Bounds on ground-state properties from bounds on energies

Example 1: disilane with its H3–Si1–Si2–H6 dihedral at 30°, in 6-31G

Disilane (H₆Si₂, SMILES [SiH3][SiH3], with its heavy atoms numbered from the left), turned about its Si1–Si2 bond so that the dihedral H3–Si1–Si2–H6 is 30° (from 60°). Its nuclei are fixed at these points, in Å:
Si1 0 1.153 0
Si2 0 −1.153 0
H3 −0.35 1.714 −1.308
H4 −0.958 1.714 0.958
H5 1.308 1.714 0.35
H6 0.35 −1.714 −1.308
H7 −1.308 −1.714 0.35
H8 0.958 −1.714 0.958
We keep 14 electrons in 28 localized RHF/6-31G orbitals, and freeze 20 core electrons. Filled in Hartree–Fock: 1 = σ(Si1–Si2), 2 = σ(Si1–H3), 3 = σ(Si1–H4), 4 = σ(Si1–H5), 5 = σ(Si2–H6), 6 = σ(Si2–H7), 7 = σ(Si2–H8). Empty: 8 = σ*(Si1–Si2), 9 = σ*(Si1–H3), 10 = σ*(Si1–H4), 11 = σ*(Si1–H5), 12 = σ*(Si2–H6), 13 = σ*(Si2–H7), 14 = σ*(Si2–H8). Outer (empty, and beyond the valence shells): 15–18 = s, px, py, pz on Si1; 19–22 = s, px, py, pz on Si2; 23 = s on H3; 24 = s on H4; 25 = s on H5; 26 = s on H6; 27 = s on H7; 28 = s on H8.

H is the Hamiltonian in these orbitals, defined by its integrals rounded to doubles, and E₀ is its lowest singlet energy, in this finite basis and not the continuum. Energies are in millihartree, measured from the Hartree–Fock energy, rounded to −581.21111 hartree. Hartree–Fock means the solution that our iterations reach, which need not be the lowest. Bounds are proved, rounding errors included, and other numbers are only computed. The bounds are rounded outwards, and the windows between them come from the printed numbers. A solve can stop short of its optimum, usually by under 0.1 millihartree, so two solves of the same program can differ slightly.

A lower bound L comes from a semidefinite program that writes H − L as a sum of squares, plus terms that vanish at this electron number and spin. The P, Q and G conditions supply the squares O†O in which O is a sum of terms a_p a_q (P), of terms a†_p a†_q (Q), or of terms a†_p a_q and a constant (G). The T2′ condition supplies (C + u)†(C + u) + (C + v)(C + v)†, whose three-body parts cancel. Here C is a sum of cubic terms a†_p a_q a_r, and u and v are sums of single annihilators. We use the doublet part of T2′, in which C has spin ½ and is a sum of terms E_pq a_r, where E_pq = a†_p↑ a_q↑ + a†_p↓ a_q↓. The dual program minimizes the energy over one- and two-electron density matrices that give the vanishing terms a zero mean and no allowed square a negative one. No real state need have these relaxed density matrices.

An upper bound comes from a trial state, for which we try two or more choices of orbitals and starting point, suggested by a rough solve with T2′, and keep the most promising. Apart from the bound, we compute the state's second-order perturbation correction, from a random sample of its terms if there are too many to sum. After the rough solve, each solve starts near the trial state's density matrices or from an earlier solution, so a relaxed value that hardly affects the lower bound can stay too close to the trial state's.

A selected-CI trial state of about 1 million determinants in localized orbitals gives E₀ ≤ −152.34, and second-order perturbation theory would lower its energy by 0.90. P, Q and G give E₀ ≥ −202.76, so the window between the bounds is 50.42 wide. Adding T2′ gives E₀ ≥ −154.56, a window of 2.22.

To bound the mean of an observable A, let E(λ) be the lowest singlet energy of H + λ(A − m), where m is the trial state's mean, rounded. Every lowest singlet of H has E(λ) ≤ E₀ + λ(⟨A⟩ − m), and E₀ ≤ U = −152.34. So a lower bound L on E(λ) gives ⟨A⟩ ≥ m − (U − L)/λ if λ > 0, and ⟨A⟩ ≤ m + (U − L)/|λ| if λ < 0.

If the window is W at λ = 0 and L falls by χλ²/2, the best |λ| is √(2W/χ), which bounds ⟨A⟩ to within √(2Wχ). We estimate χ as 2σ²/Δ, where σ² is the squared norm of (A − m)ψ and Δ is its mean excitation energy, both within the determinants of the trial state ψ. Each solve also gives the relaxed mean of A, and so that of H itself, which is L − λ(relaxed mean of A − m). At the best λ this equals U. So we raise |λ| if it lies below U, and lower |λ| if it lies above. For each sign we stop when it is near U, when the relaxed mean of A is nearly at the end of its range, or after four tries.

Observable 1 is the number of electrons in the outer orbitals. Its mean is 0.000 in Hartree–Fock and m = 0.041 in the trial state. The relaxed density matrices give 0.063 with P, Q and G, and 0.045 with T2′. Here σ² = 0.065 and Δ = 1700, so χ ≈ 7.6×10⁻⁵.

With P, Q and G, W ≈ 50, so we start at |λ| = 1100 and expect ±0.087.
λ | relaxed mean of A | E(λ) ≥ | ⟨A⟩ | relaxed mean of H − U
1100 | 0.012 | −218.24 | ≥ m − 65.90/1100 ≥ −0.019 | −34
2000 | 0.006 | −247.69 | ≥ m − 95.35/2000 ≥ −0.007 | −25
2900 | 0.003 | −280.59 | ≥ m − 128.25/2900 ≥ −0.004 | −18
3800 | 0.002 | −315.01 | ≥ m − 162.67/3800 ≥ −0.002 | −14
−1100 | 12.790 | −5966.26 | ≤ m + 5813.92/1100 ≤ 5.327 | 8210
−110 | 0.086 | −206.31 | ≤ m + 53.97/110 ≤ 0.532 | −49
−280 | 0.176 | −219.96 | ≤ m + 67.62/280 ≤ 0.283 | −30
−370 | 0.350 | −238.31 | ≤ m + 85.97/370 ≤ 0.274 | 28
So −0.002 ≤ ⟨A⟩ ≤ 0.274. The lower end is no news, as A ≥ 0 in any state.

With T2′, W ≈ 2.2, so we start at |λ| = 240 and expect ±0.018.
λ | relaxed mean of A | E(λ) ≥ | ⟨A⟩ | relaxed mean of H − U
240 | 0.0287 | −155.81 | ≥ m − 3.47/240 ≥ 0.026 | −0.5
280 | 0.0269 | −156.33 | ≥ m − 3.99/280 ≥ 0.026 | 0.0
−240 | 0.0900 | −159.80 | ≤ m + 7.46/240 ≤ 0.073 | 4.3
−130 | 0.063 | −156.11 | ≤ m + 3.77/130 ≤ 0.070 | −0.9
−160 | 0.068 | −156.83 | ≤ m + 4.49/160 ≤ 0.070 | −0.2
So 0.026 ≤ ⟨A⟩ ≤ 0.070.

Observable 2 is the kinetic energy of the electrons that aren't frozen, in hartree. Its mean is 13.497 in Hartree–Fock and m = 13.729 in the trial state. The relaxed density matrices give 13.808 with P, Q and G, and 13.735 with T2′. Here σ² = 8.7 and Δ = 860, so χ ≈ 0.020.

With P, Q and G, W ≈ 50, so we start at |λ| = 71 and expect ±1.4.
λ | relaxed mean of A | E(λ) ≥ | ⟨A⟩ | relaxed mean of H − U
71 | 12.301 | −251.89 | ≥ m − 99.55/71 ≥ 12.326 | 2
−71 | 15.528 | −268.11 | ≤ m + 115.77/71 ≤ 15.360 | 12
So 12.326 ≤ ⟨A⟩ ≤ 15.360.

With T2′, W ≈ 2.2, so we start at |λ| = 15 and expect ±0.30.
λ | relaxed mean of A | E(λ) ≥ | ⟨A⟩ | relaxed mean of H − U
15 | 13.402 | −156.99 | ≥ m − 4.65/15 ≥ 13.419 | 0.3
−15 | 14.078 | −157.21 | ≤ m + 4.87/15 ≤ 14.054 | 0.4
So 13.419 ≤ ⟨A⟩ ≤ 14.054.

Observable 3 is the bond order, half the occupation of σ(Si1–Si2) minus half that of σ*(Si1–Si2). Its mean is 1.000 in Hartree–Fock and m = 0.971 in the trial state. The relaxed density matrices give 0.951 with P, Q and G, and 0.969 with T2′. Here σ² = 0.037 and Δ = 1100, so χ ≈ 6.7×10⁻⁵.

With P, Q and G, W ≈ 50, so we start at |λ| = 1200 and expect ±0.082.
λ | relaxed mean of A | E(λ) ≥ | ⟨A⟩ | relaxed mean of H − U
1200 | −0.914 | −1659.82 | ≥ m − 1507.48/1200 ≥ −0.286 | 755
260 | 0.850 | −216.17 | ≥ m − 63.83/260 ≥ 0.725 | −32
390 | 0.217 | −258.18 | ≥ m − 105.84/390 ≥ 0.699 | 188
310 | 0.759 | −224.29 | ≥ m − 71.95/310 ≥ 0.738 | −6
−1200 | 0.988 | −210.02 | ≤ m + 57.68/1200 ≤ 1.020 | −37
−2500 | 0.994 | −236.74 | ≤ m + 84.40/2500 ≤ 1.005 | −27
−3800 | 0.997 | −268.55 | ≤ m + 116.21/3800 ≤ 1.002 | −17
−4900 | 0.998 | −297.21 | ≤ m + 144.87/4900 ≤ 1.001 | −13
So 0.738 ≤ ⟨A⟩ ≤ 1.001. The upper end is no news, as A ≤ 1 in any state.

With T2′, W ≈ 2.2, so we start at |λ| = 260 and expect ±0.017.
λ | relaxed mean of A | E(λ) ≥ | ⟨A⟩ | relaxed mean of H − U
260 | 0.8989 | −160.72 | ≥ m − 8.38/260 ≥ 0.938 | 10.4
100 | 0.958 | −155.27 | ≥ m − 2.93/100 ≥ 0.941 | −1.6
150 | 0.949 | −156.13 | ≥ m − 3.79/150 ≥ 0.945 | −0.5
−260 | 0.9816 | −155.94 | ≤ m + 3.60/260 ≤ 0.985 | −0.8
−340 | 0.9837 | −156.87 | ≤ m + 4.53/340 ≤ 0.985 | −0.2
So 0.945 ≤ ⟨A⟩ ≤ 0.985.

Observable 4 is the ionic weight, the sum of n↑n↓ over the orbitals (σ(Si1–Si2) ± σ*(Si1–Si2))/√2, which lie mostly at the bond's two ends. Its mean is 0.500 in Hartree–Fock and m = 0.425 in the trial state. The relaxed density matrices give 0.401 with P, Q and G, and 0.424 with T2′. Here σ² = 0.25 and Δ = 1000, so χ ≈ 5.0×10⁻⁴.

With P, Q and G, W ≈ 50, so we start at |λ| = 450 and expect ±0.22.
λ | relaxed mean of A | E(λ) ≥ | ⟨A⟩ | relaxed mean of H − U
450 | 0.200 | −263.69 | ≥ m − 111.35/450 ≥ 0.177 | −10
−450 | 0.743 | −272.31 | ≤ m + 119.97/450 ≤ 0.692 | 23
−360 | 0.662 | −247.95 | ≤ m + 95.61/360 ≤ 0.691 | −10
So 0.177 ≤ ⟨A⟩ ≤ 0.691.

With T2′, W ≈ 2.2, so we start at |λ| = 94 and expect ±0.047.
λ | relaxed mean of A | E(λ) ≥ | ⟨A⟩ | relaxed mean of H − U
94 | 0.375 | −156.99 | ≥ m − 4.65/94 ≥ 0.375 | 0.0
−94 | 0.475 | −156.85 | ≤ m + 4.51/94 ≤ 0.473 | 0.2
So 0.375 ≤ ⟨A⟩ ≤ 0.473.

Observable 5 is the product S·S′ of the spins in the orbitals (σ(Si2–H8) ± σ*(Si2–H8))/√2, which lie mostly at the bond's two ends. Its mean is −0.375 in Hartree–Fock and m = −0.441 in the trial state. The relaxed density matrices give −0.457 with P, Q and G, and −0.441 with T2′. Here σ² = 0.14 and Δ = 1300, so χ ≈ 2.2×10⁻⁴.

With P, Q and G, W ≈ 50, so we start at |λ| = 670 and expect ±0.15.
λ | relaxed mean of A | E(λ) ≥ | ⟨A⟩ | relaxed mean of H − U
670 | −0.577 | −256.41 | ≥ m − 104.07/670 ≥ −0.597 | −13
790 | −0.592 | −273.61 | ≥ m − 121.27/790 ≥ −0.595 | −2
−670 | −0.163 | −275.55 | ≤ m + 123.21/670 ≤ −0.257 | 63
−430 | −0.302 | −229.87 | ≤ m + 77.53/430 ≤ −0.260 | −18
−500 | −0.280 | −240.38 | ≤ m + 88.04/500 ≤ −0.264 | −8
So −0.595 ≤ ⟨A⟩ ≤ −0.264.

With T2′, W ≈ 2.2, so we start at |λ| = 140 and expect ±0.031.
λ | relaxed mean of A | E(λ) ≥ | ⟨A⟩ | relaxed mean of H − U
140 | −0.473 | −156.79 | ≥ m − 4.45/140 ≥ −0.473 | 0.0
−140 | −0.406 | −156.98 | ≤ m + 4.64/140 ≤ −0.407 | 0.3
So −0.473 ≤ ⟨A⟩ ≤ −0.407.

Observable 6 is the net charge of Si2, from intrinsic atomic orbitals (built on a minimal ANO-RCC basis), with any outer orbital counted on its own atom. Its mean is 0.229 in Hartree–Fock and m = 0.188 in the trial state. The relaxed density matrices give 0.169 with P, Q and G, and 0.185 with T2′. Here σ² = 1.2 and Δ = 790, so χ ≈ 0.0030.

With P, Q and G, W ≈ 50, so we start at |λ| = 180 and expect ±0.55.
λ | relaxed mean of A | E(λ) ≥ | ⟨A⟩ | relaxed mean of H − U
180 | −0.862 | −297.54 | ≥ m − 145.20/180 ≥ −0.619 | 44
130 | −0.566 | −252.42 | ≥ m − 100.08/130 ≥ −0.582 | −2
−180 | 1.066 | −282.37 | ≤ m + 130.03/180 ≤ 0.911 | 28
−140 | 0.880 | −250.89 | ≤ m + 98.55/140 ≤ 0.892 | −2
So −0.582 ≤ ⟨A⟩ ≤ 0.892.

With T2′, W ≈ 2.2, so we start at |λ| = 38 and expect ±0.11.
λ | relaxed mean of A | E(λ) ≥ | ⟨A⟩ | relaxed mean of H − U
38 | −0.028 | −158.71 | ≥ m − 6.37/38 ≥ 0.020 | 1.8
27 | 0.034 | −156.67 | ≥ m − 4.33/27 ≥ 0.027 | −0.2
−38 | 0.392 | −158.41 | ≤ m + 6.07/38 ≤ 0.348 | 1.7
−28 | 0.338 | −156.64 | ≤ m + 4.30/28 ≤ 0.342 | −0.1
So 0.027 ≤ ⟨A⟩ ≤ 0.342.

Example 2: H₇⁻ on a cubic lattice with spacing 1.50 Å (singlet), in 3-21G

The definitions and methods carry over from above, with every symbol now referring to this example.

H₇⁻, on the sites (0,1,0), (0,1,1), (1,0,1), (1,1,1), (2,0,1), (2,1,1), (3,1,1) of a cubic lattice with spacing 1.50 Å. Its nuclei are fixed at these points, in Å:
H1 0.813 0.472 2.162
H2 −0.624 0.144 1.881
H3 −0.024 −1.135 0.299
H4 −0.377 0.319 0.412
H5 0.223 −0.96 −1.17
H6 −0.13 0.493 −1.057
H7 0.118 0.667 −2.526
We keep all 8 electrons in 14 localized RHF/3-21G orbitals. Filled in Hartree–Fock: 1 = σ(H1–H2), 2 = σ(H2–H4–H6), 3 = σ(H3–H5), 4 = σ(H6–H7). Empty: 5 = σ*(H1–H2–H4), 6 = σ*(H3–H5), 7 = σ*(H4–H6–H7). Outer (empty, and beyond the valence shells): 8 = s on H1; 9 = s on H2; 10 = s on H3; 11 = s on H4; 12 = s on H5; 13 = s on H6; 14 = s on H7.

Energies are in millihartree, measured from the Hartree–Fock energy, rounded to −3.44323 hartree.

A selected-CI trial state of about 200,000 determinants in localized orbitals gives E₀ ≤ −168.89, and second-order perturbation theory would lower its energy by less than 0.01. P, Q and G give E₀ ≥ −198.86, so the window between the bounds is 29.97 wide. Adding T2′ gives E₀ ≥ −172.15, a window of 3.26.

Every lowest singlet of H has E(λ) ≤ E₀ + λ(⟨A⟩ − m), and E₀ ≤ U = −168.89.

Observable 1 is the dipole moment along y, about the origin, in atomic units, with the nuclei and any core included. Its mean is −0.307 in Hartree–Fock and m = −0.238 in the trial state. The relaxed density matrices give −0.153 with P, Q and G, and −0.227 with T2′. Here σ² = 2.5 and Δ = 380, so χ ≈ 0.013.

With P, Q and G, W ≈ 30, so we start at |λ| = 68 and expect ±0.88.
λ | relaxed mean of A | E(λ) ≥ | ⟨A⟩ | relaxed mean of H − U
68 | −1.360 | −234.65 | ≥ m − 65.76/68 ≥ −1.206 | 11
58 | −1.171 | −224.42 | ≥ m − 55.53/58 ≥ −1.196 | −1
−68 | 1.693 | −265.32 | ≤ m + 96.43/68 ≤ 1.181 | 35
−45 | 1.046 | −228.19 | ≤ m + 59.30/45 ≤ 1.080 | −2
So −1.196 ≤ ⟨A⟩ ≤ 1.080.

With T2′, W ≈ 3.3, so we start at |λ| = 23 and expect ±0.29.
λ | relaxed mean of A | E(λ) ≥ | ⟨A⟩ | relaxed mean of H − U
23 | −0.622 | −176.77 | ≥ m − 7.88/23 ≥ −0.581 | 1.0
20 | −0.580 | −175.68 | ≥ m − 6.79/20 ≥ −0.578 | 0.0
−23 | 0.390 | −179.00 | ≤ m + 10.11/23 ≤ 0.202 | 4.3
−15 | 0.145 | −174.98 | ≤ m + 6.09/15 ≤ 0.168 | −0.3
So −0.578 ≤ ⟨A⟩ ≤ 0.168.

Observable 2 is the bond order, half the occupation of σ(H3–H5) minus half that of σ*(H3–H5). Its mean is 1.000 in Hartree–Fock and m = 0.816 in the trial state. The relaxed density matrices give 0.761 with P, Q and G, and 0.799 with T2′. Here σ² = 0.28 and Δ = 620, so χ ≈ 9.0×10⁻⁴.

With P, Q and G, W ≈ 30, so we start at |λ| = 260 and expect ±0.23.
λ | relaxed mean of A | E(λ) ≥ | ⟨A⟩ | relaxed mean of H − U
260 | −0.343 | −333.30 | ≥ m − 164.41/260 ≥ 0.183 | 137
100 | 0.518 | −214.61 | ≥ m − 45.72/100 ≥ 0.358 | −16
130 | 0.381 | −225.52 | ≥ m − 56.63/130 ≥ 0.380 | 0
−260 | 0.925 | −212.38 | ≤ m + 43.49/260 ≤ 0.984 | −15
−380 | 0.946 | −226.80 | ≤ m + 57.91/380 ≤ 0.969 | −9
−460 | 0.955 | −237.58 | ≤ m + 68.69/460 ≤ 0.966 | −5
So 0.380 ≤ ⟨A⟩ ≤ 0.966.

With T2′, W ≈ 3.3, so we start at |λ| = 86 and expect ±0.077.
λ | relaxed mean of A | E(λ) ≥ | ⟨A⟩ | relaxed mean of H − U
86 | 0.578 | −181.39 | ≥ m − 12.50/86 ≥ 0.670 | 8.0
44 | 0.716 | −174.56 | ≥ m − 5.67/44 ≥ 0.687 | −1.3
54 | 0.690 | −175.69 | ≥ m − 6.80/54 ≥ 0.690 | 0.0
−86 | 0.879 | −174.59 | ≤ m + 5.70/86 ≤ 0.883 | −0.3
So 0.690 ≤ ⟨A⟩ ≤ 0.883.

Observable 3 is the probability n↑n↓ that σ*(H1–H2–H4) holds two electrons. Its mean is 0.000 in Hartree–Fock and m = 0.075 in the trial state. The relaxed density matrices give 0.085 with P, Q and G, and 0.075 with T2′. Here σ² = 0.069 and Δ = 720, so χ ≈ 1.9×10⁻⁴.

With P, Q and G, W ≈ 30, so we start at |λ| = 560 and expect ±0.11.
λ | relaxed mean of A | E(λ) ≥ | ⟨A⟩ | relaxed mean of H − U
560 | 0.016 | −220.32 | ≥ m − 51.43/560 ≥ −0.017 | −18
950 | 0.008 | −245.05 | ≥ m − 76.16/950 ≥ −0.006 | −13
1300 | 0.005 | −269.00 | ≥ m − 100.11/1300 ≥ −0.003 | −9
1600 | 0.004 | −290.17 | ≥ m − 121.28/1600 ≥ −0.001 | −8
−560 | 0.823 | −387.00 | ≤ m + 218.11/560 ≤ 0.465 | 201
−180 | 0.200 | −209.21 | ≤ m + 40.32/180 ≤ 0.299 | −18
−260 | 0.323 | −223.64 | ≤ m + 54.75/260 ≤ 0.286 | 10
−240 | 0.289 | −219.11 | ≤ m + 50.22/240 ≤ 0.285 | 1
So −0.001 ≤ ⟨A⟩ ≤ 0.285. The lower end is no news, as A ≥ 0 in any state.

With T2′, W ≈ 3.3, so we start at |λ| = 190 and expect ±0.035.
λ | relaxed mean of A | E(λ) ≥ | ⟨A⟩ | relaxed mean of H − U
190 | 0.040 | −176.07 | ≥ m − 7.18/190 ≥ 0.037 | −0.5
−190 | 0.192 | −180.93 | ≤ m + 12.04/190 ≤ 0.139 | 10.2
−88 | 0.111 | −173.58 | ≤ m + 4.69/88 ≤ 0.129 | −1.5
−110 | 0.124 | −174.53 | ≤ m + 5.64/110 ≤ 0.127 | −0.2
So 0.037 ≤ ⟨A⟩ ≤ 0.127.

Observable 4 is the kinetic energy of the electrons that aren't frozen, in hartree. Its mean is 3.251 in Hartree–Fock and m = 3.628 in the trial state. The relaxed density matrices give 3.698 with P, Q and G, and 3.648 with T2′. Here σ² = 2.7 and Δ = 1300, so χ ≈ 0.0042.

With P, Q and G, W ≈ 30, so we start at |λ| = 120 and expect ±0.50.
λ | relaxed mean of A | E(λ) ≥ | ⟨A⟩ | relaxed mean of H − U
120 | 3.234 | −220.50 | ≥ m − 51.61/120 ≥ 3.197 | −4
−120 | 4.458 | −249.08 | ≤ m + 80.19/120 ≤ 4.297 | 19
−91 | 4.239 | −228.27 | ≤ m + 59.38/91 ≤ 4.281 | −4
So 3.197 ≤ ⟨A⟩ ≤ 4.281.

With T2′, W ≈ 3.3, so we start at |λ| = 40 and expect ±0.17.
λ | relaxed mean of A | E(λ) ≥ | ⟨A⟩ | relaxed mean of H − U
40 | 3.471 | −174.98 | ≥ m − 6.09/40 ≥ 3.475 | 0.2
−40 | 3.858 | −177.00 | ≤ m + 8.11/40 ≤ 3.831 | 1.1
−34 | 3.824 | −175.73 | ≤ m + 6.84/34 ≤ 3.830 | −0.2
So 3.475 ≤ ⟨A⟩ ≤ 3.830.

Observable 5 is the number of electrons in the outer orbitals. Its mean is 0.000 in Hartree–Fock and m = 0.027 in the trial state. The relaxed density matrices give 0.038 with P, Q and G, and 0.031 with T2′. Here σ² = 0.032 and Δ = 1900, so χ ≈ 3.4×10⁻⁵.

With P, Q and G, W ≈ 30, so we start at |λ| = 1300 and expect ±0.045.
λ | relaxed mean of A | E(λ) ≥ | ⟨A⟩ | relaxed mean of H − U
1300 | 0.008 | −211.25 | ≥ m − 42.36/1300 ≥ −0.006 | −18
2200 | 0.004 | −230.13 | ≥ m − 61.24/2200 ≥ −0.001 | −11
2900 | 0.003 | −246.45 | ≥ m − 77.56/2900 ≥ 0.000 | −8
3500 | 0.0023 | −261.05 | ≥ m − 92.16/3500 ≥ 0.000 | −6
−1300 | 5.551 | −1673.26 | ≤ m + 1504.37/1300 ≤ 1.185 | 5677
−130 | 0.049 | −200.93 | ≤ m + 32.04/130 ≤ 0.274 | −29
−330 | 0.082 | −208.20 | ≤ m + 39.31/330 ≤ 0.147 | −21
−430 | 0.115 | −215.25 | ≤ m + 46.36/430 ≤ 0.135 | −9
So 0.000 ≤ ⟨A⟩ ≤ 0.135. The lower end is no news, as A ≥ 0 in any state.

With T2′, W ≈ 3.3, so we start at |λ| = 440 and expect ±0.015.
λ | relaxed mean of A | E(λ) ≥ | ⟨A⟩ | relaxed mean of H − U
440 | 0.0165 | −174.16 | ≥ m − 5.27/440 ≥ 0.015 | −0.6
500 | 0.0155 | −174.81 | ≥ m − 5.92/500 ≥ 0.015 | −0.2
−440 | 0.0991 | −183.87 | ≤ m + 14.98/440 ≤ 0.062 | 16.7
−160 | 0.042 | −173.59 | ≤ m + 4.70/160 ≤ 0.057 | −2.3
−240 | 0.051 | −175.16 | ≤ m + 6.27/240 ≤ 0.054 | −0.5
So 0.015 ≤ ⟨A⟩ ≤ 0.054.

Example 3: aminoacetonitrile with its N1–C2 bond stretched to 2.30 Å, in the valence orbitals of 6-31G

The definitions and methods carry over from above, with every symbol now referring to this example.

Aminoacetonitrile (C₂H₄N₂, SMILES NCC#N, with its heavy atoms numbered from the left), with its N1–C2 bond stretched from 1.46 to 2.30 Å. Its nuclei are fixed at these points, in Å:
N1 −0.857 1.925 0
C2 0.83 0.361 0
C3 0.337 −1.004 0
N4 −0.146 −2.041 0
H5 −1.444 1.818 −0.82
H6 −1.444 1.818 0.82
H7 1.452 0.515 0.889
H8 1.452 0.515 −0.889
We keep 22 electrons in 20 localized RHF/6-31G valence orbitals, freeze 8 core electrons and leave out everything beyond the span of the intrinsic atomic orbitals (built on a minimal ANO-RCC basis). Filled in Hartree–Fock: 1 = sp(N1), 2 = σ(N1–C2), 3 = σ(N1–H5), 4 = σ(N1–H6), 5 = σ(C2–C3), 6 = σ(C2–H7), 7 = σ(C2–H8), 8 = σ(C3–N4), 9 = π(C3–N4), 10 = πz(C3–N4), 11 = sp(N4). Empty: 12 = σ*(N1–C2), 13 = σ*(N1–H5), 14 = σ*(N1–H6), 15 = σ*(C2–C3), 16 = σ*(C2–H7), 17 = σ*(C2–H8), 18 = σ*(C3–N4), 19 = π*(C3–N4), 20 = πz*(C3–N4).

Energies are in millihartree, measured from the Hartree–Fock energy, rounded to −186.71254 hartree.

A selected-CI trial state of about 500,000 determinants in localized orbitals gives E₀ ≤ −312.25, and second-order perturbation theory would lower its energy by 0.69. P, Q and G give E₀ ≥ −390.77, so the window between the bounds is 78.52 wide. Adding T2′ gives E₀ ≥ −316.13, a window of 3.88.

Every lowest singlet of H has E(λ) ≤ E₀ + λ(⟨A⟩ − m), and E₀ ≤ U = −312.25.

Observable 1 is the probability n↑n↓ that σ*(N1–C2) holds two electrons. Its mean is 0.000 in Hartree–Fock and m = 0.092 in the trial state. The relaxed density matrices give 0.095 with P, Q and G, and 0.092 with T2′. Here σ² = 0.083 and Δ = 640, so χ ≈ 2.6×10⁻⁴.

With P, Q and G, W ≈ 79, so we start at |λ| = 780 and expect ±0.20.
λ | relaxed mean of A | E(λ) ≥ | ⟨A⟩ | relaxed mean of H − U
780 | 0.013 | −434.73 | ≥ m − 122.48/780 ≥ −0.066 | −61
1800 | 0.004 | −521.51 | ≥ m − 209.26/1800 ≥ −0.025 | −51
3200 | 0.001 | −647.11 | ≥ m − 334.86/3200 ≥ −0.013 | −44
−780 | 0.900 | −738.41 | ≤ m + 426.16/780 ≤ 0.639 | 204
−390 | 0.592 | −463.08 | ≤ m + 150.83/390 ≤ 0.479 | 44
−310 | 0.416 | −430.21 | ≤ m + 117.96/310 ≤ 0.473 | −18
−340 | 0.473 | −440.94 | ≤ m + 128.69/340 ≤ 0.471 | 1
So −0.013 ≤ ⟨A⟩ ≤ 0.471. The lower end is no news, as A ≥ 0 in any state.

With T2′, W ≈ 3.9, so we start at |λ| = 170 and expect ±0.045.
λ | relaxed mean of A | E(λ) ≥ | ⟨A⟩ | relaxed mean of H − U
170 | 0.054 | −319.83 | ≥ m − 7.58/170 ≥ 0.047 | −1.1
200 | 0.050 | −321.04 | ≥ m − 8.79/200 ≥ 0.048 | −0.4
−170 | 0.185 | −322.85 | ≤ m + 10.60/170 ≤ 0.155 | 5.2
−110 | 0.142 | −318.63 | ≤ m + 6.38/110 ≤ 0.150 | −0.9
−120 | 0.147 | −319.17 | ≤ m + 6.92/120 ≤ 0.150 | −0.3
So 0.048 ≤ ⟨A⟩ ≤ 0.150.

Observable 2 is the occupation of σ*(N1–C2). Its mean is 0.000 in Hartree–Fock and m = 0.213 in the trial state. The relaxed density matrices give 0.270 with P, Q and G, and 0.218 with T2′. Here σ² = 0.35 and Δ = 640, so χ ≈ 0.0011.

With P, Q and G, W ≈ 79, so we start at |λ| = 380 and expect ±0.42.
λ | relaxed mean of A | E(λ) ≥ | ⟨A⟩ | relaxed mean of H − U
380 | 0.056 | −426.09 | ≥ m − 113.84/380 ≥ −0.087 | −54
730 | 0.030 | −486.42 | ≥ m − 174.17/730 ≥ −0.026 | −41
1100 | 0.021 | −556.04 | ≥ m − 243.79/1100 ≥ −0.009 | −33
1500 | 0.015 | −634.28 | ≥ m − 322.03/1500 ≥ −0.002 | −25
−380 | 1.732 | −749.21 | ≤ m + 436.96/380 ≤ 1.363 | 140
−220 | 1.461 | −524.71 | ≤ m + 212.46/220 ≤ 1.179 | 62
−160 | 1.229 | −455.91 | ≤ m + 143.66/160 ≤ 1.111 | 19
So −0.002 ≤ ⟨A⟩ ≤ 1.111. The lower end is no news, as A ≥ 0 in any state.

With T2′, W ≈ 3.9, so we start at |λ| = 84 and expect ±0.093.
λ | relaxed mean of A | E(λ) ≥ | ⟨A⟩ | relaxed mean of H − U
84 | 0.133 | −319.76 | ≥ m − 7.51/84 ≥ 0.123 | −0.8
−84 | 0.500 | −325.53 | ≤ m + 13.28/84 ≤ 0.372 | 10.8
−40 | 0.302 | −317.91 | ≤ m + 5.66/40 ≤ 0.355 | −2.1
−53 | 0.344 | −319.32 | ≤ m + 7.07/53 ≤ 0.347 | −0.1
So 0.123 ≤ ⟨A⟩ ≤ 0.347.

Observable 3 is the kinetic energy of the electrons that aren't frozen, in hartree. Its mean is 33.625 in Hartree–Fock and m = 34.109 in the trial state. The relaxed density matrices give 34.232 with P, Q and G, and 34.128 with T2′. Here σ² = 7.8 and Δ = 1400, so χ ≈ 0.011.

With P, Q and G, W ≈ 79, so we start at |λ| = 120 and expect ±1.3.
λ | relaxed mean of A | E(λ) ≥ | ⟨A⟩ | relaxed mean of H − U
120 | 32.830 | −465.24 | ≥ m − 152.99/120 ≥ 32.834 | 0
−120 | 36.314 | −522.01 | ≤ m + 209.76/120 ≤ 35.857 | 55
−90 | 35.712 | −465.02 | ≤ m + 152.77/90 ≤ 35.807 | −8
So 32.834 ≤ ⟨A⟩ ≤ 35.807.

With T2′, W ≈ 3.9, so we start at |λ| = 27 and expect ±0.29.
λ | relaxed mean of A | E(λ) ≥ | ⟨A⟩ | relaxed mean of H − U
27 | 33.769 | −320.52 | ≥ m − 8.27/27 ≥ 33.802 | 0.9
−27 | 34.525 | −321.93 | ≤ m + 9.68/27 ≤ 34.468 | 1.6
−23 | 34.466 | −320.39 | ≤ m + 8.14/23 ≤ 34.463 | 0.1
So 33.802 ≤ ⟨A⟩ ≤ 34.463.

Observable 4 is the ionic weight, the sum of n↑n↓ over the orbitals (πz(C3–N4) ± πz*(C3–N4))/√2, which lie mostly at the bond's two ends. Its mean is 0.500 in Hartree–Fock and m = 0.386 in the trial state. The relaxed density matrices give 0.377 with P, Q and G, and 0.384 with T2′. Here σ² = 0.24 and Δ = 890, so χ ≈ 5.4×10⁻⁴.

With P, Q and G, W ≈ 79, so we start at |λ| = 540 and expect ±0.29.
λ | relaxed mean of A | E(λ) ≥ | ⟨A⟩ | relaxed mean of H − U
540 | 0.131 | −477.45 | ≥ m − 165.20/540 ≥ 0.080 | −28
690 | 0.095 | −518.46 | ≥ m − 206.21/690 ≥ 0.087 | −5
−540 | 1.331 | −540.05 | ≤ m + 227.80/540 ≤ 0.808 | 282
−230 | 0.581 | −416.46 | ≤ m + 104.21/230 ≤ 0.840 | −59
−350 | 0.670 | −444.88 | ≤ m + 132.63/350 ≤ 0.765 | −33
−390 | 0.718 | −457.15 | ≤ m + 144.90/390 ≤ 0.758 | −15
So 0.087 ≤ ⟨A⟩ ≤ 0.758.

With T2′, W ≈ 3.9, so we start at |λ| = 120 and expect ±0.065.
λ | relaxed mean of A | E(λ) ≥ | ⟨A⟩ | relaxed mean of H − U
120 | 0.318 | −320.42 | ≥ m − 8.17/120 ≥ 0.317 | 0.0
−120 | 0.460 | −320.30 | ≤ m + 8.05/120 ≤ 0.454 | 0.8
So 0.317 ≤ ⟨A⟩ ≤ 0.454.

Observable 5 is the bond order, half the occupation of πz(C3–N4) minus half that of πz*(C3–N4). Its mean is 1.000 in Hartree–Fock and m = 0.933 in the trial state. The relaxed density matrices give 0.916 with P, Q and G, and 0.929 with T2′. Here σ² = 0.097 and Δ = 1300, so χ ≈ 1.5×10⁻⁴.

With P, Q and G, W ≈ 79, so we start at |λ| = 1000 and expect ±0.15.
λ | relaxed mean of A | E(λ) ≥ | ⟨A⟩ | relaxed mean of H − U
1000 | −0.918 | −1448.73 | ≥ m − 1136.48/1000 ≥ −0.204 | 715
280 | 0.717 | −413.64 | ≥ m − 101.39/280 ≥ 0.570 | −41
380 | 0.351 | −449.78 | ≥ m − 137.53/380 ≥ 0.571 | 84
330 | 0.590 | −427.30 | ≥ m − 115.05/330 ≥ 0.584 | −2
−1000 | 0.978 | −417.51 | ≤ m + 105.26/1000 ≤ 1.039 | −60
−2200 | 0.990 | −480.68 | ≤ m + 168.43/2200 ≤ 1.010 | −43
−3400 | 0.994 | −552.08 | ≤ m + 239.83/3400 ≤ 1.004 | −32
−4500 | 0.996 | −620.58 | ≤ m + 308.33/4500 ≤ 1.002 | −25
So 0.584 ≤ ⟨A⟩ ≤ 1.002. The upper end is no news, as A ≤ 1 in any state.

With T2′, W ≈ 3.9, so we start at |λ| = 230 and expect ±0.034.
λ | relaxed mean of A | E(λ) ≥ | ⟨A⟩ | relaxed mean of H − U
230 | 0.829 | −325.28 | ≥ m − 13.03/230 ≥ 0.876 | 10.9
110 | 0.901 | −317.91 | ≥ m − 5.66/110 ≥ 0.881 | −2.1
150 | 0.885 | −319.49 | ≥ m − 7.24/150 ≥ 0.884 | 0.0
−230 | 0.956 | −318.86 | ≤ m + 6.61/230 ≤ 0.962 | −1.3
−280 | 0.960 | −320.12 | ≤ m + 7.87/280 ≤ 0.962 | −0.3
So 0.884 ≤ ⟨A⟩ ≤ 0.962.

Observable 6 is the product S·S′ of the spins in the orbitals (σ(N1–C2) ± σ*(N1–C2))/√2, which lie mostly at the bond's two ends. Its mean is −0.375 in Hartree–Fock and m = −0.559 in the trial state. The relaxed density matrices give −0.540 with P, Q and G, and −0.555 with T2′. Here σ² = 0.11 and Δ = 710, so χ ≈ 3.1×10⁻⁴.

With P, Q and G, W ≈ 79, so we start at |λ| = 710 and expect ±0.22.
λ | relaxed mean of A | E(λ) ≥ | ⟨A⟩ | relaxed mean of H − U
710 | −0.693 | −449.53 | ≥ m − 137.28/710 ≥ −0.753 | −42
1100 | −0.714 | −506.30 | ≥ m − 194.05/1100 ≥ −0.736 | −24
1300 | −0.720 | −537.92 | ≥ m − 225.67/1300 ≥ −0.733 | −16
1500 | −0.725 | −570.67 | ≥ m − 258.42/1500 ≥ −0.732 | −9
−710 | 0.207 | −780.20 | ≤ m + 467.95/710 ≤ 0.101 | 76
−490 | 0.165 | −615.67 | ≤ m + 303.42/490 ≤ 0.061 | 51
−370 | 0.122 | −531.18 | ≤ m + 218.93/370 ≤ 0.033 | 33
−310 | 0.089 | −491.29 | ≤ m + 179.04/310 ≤ 0.019 | 22
So −0.732 ≤ ⟨A⟩ ≤ 0.019.

With T2′, W ≈ 3.9, so we start at |λ| = 160 and expect ±0.049.
λ | relaxed mean of A | E(λ) ≥ | ⟨A⟩ | relaxed mean of H − U
160 | −0.608 | −320.06 | ≥ m − 7.81/160 ≥ −0.608 | 0.0
−160 | −0.423 | −324.75 | ≤ m + 12.50/160 ≤ −0.480 | 9.3
−82 | −0.510 | −318.14 | ≤ m + 5.89/82 ≤ −0.487 | −1.9
−100 | −0.497 | −319.13 | ≤ m + 6.88/100 ≤ −0.490 | −0.7
So −0.608 ≤ ⟨A⟩ ≤ −0.490.